Gap of a valence-bond solid of spins 5/2 and 3

An infinite chain repeats the sites A, B, C, D, of spins 5/2, 5/2, 3, 3. H = Σhᵢ has P(4) + 3P(5) on AB, P(7/2) + 3P(9/2) + 9P(11/2) on BC, P(4) + 3P(5) + 9P(6) on CD and P(7/2) + 3P(9/2) + 9P(11/2) on DA, where P(J) projects two neighbours on total spin J. Bound the bulk gap Δ.

All bounds are rounded outwards (lower ones down, upper ones up). The percentage width comes from the printed bounds, as does the percentage after “at least”, which is rounded down.

The ground state Ω has n = 2, 3, 3, 3 spin-½ singlets on AB, BC, CD, DA, which caps J at 3, 5/2, 3, 5/2, and is unique by the AKLT argument. With x = Sᵢ·Sᵢ₊₁:
AB: J = 0, 1, 2, 3, 4, 5 has x = −35/4, −31/4, −23/4, −11/4, 5/4, 25/4, so h = −(4x + 35)(4x + 31)(4x + 23)(4x + 11)(4x − 35)/19353600
BC, DA: J = 1/2, 3/2, 5/2, 7/2, 9/2, 11/2 has x = −10, −17/2, −6, −5/2, 2, 15/2, so h = (x + 10)(2x + 17)(x + 6)(32x² − 358x + 2073)/997920
CD: J = 0, 1, 2, 3, 4, 5, 6 has x = −12, −11, −9, −6, −2, 3, 9, so h = (x + 12)(x + 11)(x + 9)(x + 6)(5x² − 71x + 333)/1247400

Upper bounds. The single mode ΣuᵢSᵢᶻΩ is orthogonal to Ω. Sᵢᶻ raises a bond's total spin J by at most 1, so the bond costs K|uᵢ − uᵢ₊₁|², with K the product of the top J's probability, the mean squared matrix element and the first penalty. Correlations are ⟨SᵢᶻSⱼᶻ⟩ = (Sᵢ+1)(Sⱼ+1)/3 times −n/(n+2) for each bond between.
bond | J: probability | squared element | K | −n/(n+2)
AB | 0: 1/8, 1: 63/200, 2: 7/20, 3: 21/100 | 3 → 4: 20/21 | 1/5 | −1/2
BC | 1/2: 1/3, 3/2: 32/75, 5/2: 6/25 | 5/2 → 7/2: 10/7 | 12/35 | −3/5
CD | 0: 1/7, 1: 12/35, 2: 12/35, 3: 6/35 | 3 → 4: 11/7 | 66/245 | −3/5
DA | 1/2: 1/3, 3/2: 32/75, 5/2: 6/25 | 5/2 → 7/2: 10/7 | 12/35 | −3/5
For uᵢ = (−1)ⁱ a cell has energy 1132/245 and squared norm 43091/669, so Δ ≤ 0.0718. Optimizing a plane wave that alters Ω's matrix-product tensors on 1, 2 sites (41, 240 parameters, 0.1 s) gives Δ ≤ 0.0707, 0.0484 at a phase per cell of 0. On 1 site, waves with Sᶻ = 0, 1, 2 give 0.0707, 0.0707, 0.211.

On three sites the penalized spins of the two bonds overlap by 6j symbols. The lowest sectors of h₁ + h₂ with several states in which both bonds can be penalized:
sites | total spin | bond spins | overlaps | least nonzero level
ABC | 2 | 4,5 × 7/2,9/2 | [[13√2/42,√22/42], [√33/63,√3/126]] | 0.5493
ABC | 3 | 4,5 × 7/2,9/2,11/2 | [[4√11/21,19√55/462,√66/154], [2√66/63,5√330/1386,√11/462]] | 0.2721
ABC | 4 | 4,5 × 7/2,9/2,11/2 | [[4/7,25√11/154,√6006/462], [2√26/21,5√286/462,1/√924]] | 0.07723
BCD | 5/2 | 7/2,9/2,11/2 × 4,5 | [[4√11/21,2√66/63], [19√55/462,5√330/1386], [√66/154,√11/462]] | 0.2721
BCD | 7/2 | 7/2,9/2,11/2 × 4,5,6 | [[13√330/462,5√5/21,√1001/231], [74√3/231,43√22/924,√910/924], [√195/77,√1430/924,√14/924]] | 0.06422
BCD | 9/2 | 7/2,9/2,11/2 × 4,5,6 | [[−2√33/231,√182/21,√143/33], [47√39/462,17√154/462,4/33], [√78/22,√77/66,√2/66]] | 0.5249
DAB has the same least levels as ABC.
CDA has the same least levels as BCD.
Over all sectors, listed or not, the nonzero levels are at least 0.0772 on ABC and DAB; 0.0642 on BCD and CDA. As H² ≥ Σ(hᵢ + hᵢ₊₁)² − Σhᵢ², and h² is at most its largest weight times h, H² ≥ γH holds with γ, set by CD, equal to 0.0642 + 0.0642 − 9, which is not positive.

Lower bounds. Let εₘ be the least nonzero level of m consecutive terms with open ends. Terms more than 1 apart commute, so their products are ≥ 0, and ‖h‖ ≤ 9. Squaring the block and adding its translates, as Knabe did, then gives Δ ≥ (mεₘ − 9)/(m − 1), which no length below makes positive. More flexibly, a semidefinite program makes Σᵢⱼhᵢhⱼ/(m − |i − j|) − γΣhᵢ/m + Y⊗1 − 1⊗Y ≥ 0 on the block, where Y acts on the excited states of m − 1 terms, within each total spin. Over all translates Y cancels and only distant products are missing, so H² ≥ γH and Δ ≥ γ.
m | largest matrix | εₘ ≥ | its total spin and sites | unknowns in Y | γ | seconds
2 | 6 | 0.0642 | 7/2, BCD | 11 | fails (≈ −1.3) | 0.1
3 | 28 | 0.0574 | 1, BCDA | 282 | fails (≈ −0.12) | 0.7
4 | 156 | 0.0565 | 7/2, ABCDA | 7747 | 0.0359 | 91

What mattered at m = 4. Each version of that inequality is limited by a worst block state (uncertified), whose products at distance 0, 1, … add up to about the best γ, in units of its energy. With Y = 0 it has 18, 32, 32, 18% of its energy on successive terms (averaged over degenerate states), whereas Y forces equal shares, on average over where the block starts.
version | % of its energy in the leading parts of h | products by distance | γ
Y = 0 | CD(4): 23, AB(4): 22, BC(7/2): 21, DA(7/2): 21, the rest: 13 | 1.267, −1.733, 0.217, 0.002 | none
no products beyond distance 1 | CD(4): 22, AB(4): 20, BC(7/2): 19, DA(7/2): 19, the rest: 20 | 1.420, −1.823 | none
full | CD(4): 28, BC(7/2): 22, DA(7/2): 22, AB(4): 19, the rest: 9 | 1.1879, −1.3737, 0.2187, 0.0030 | 0.0359

So 0.0359 ≤ Δ ≤ 0.0484, a width of 26% of the upper bound. The bound from the best explicit u above is too high by at least 48%.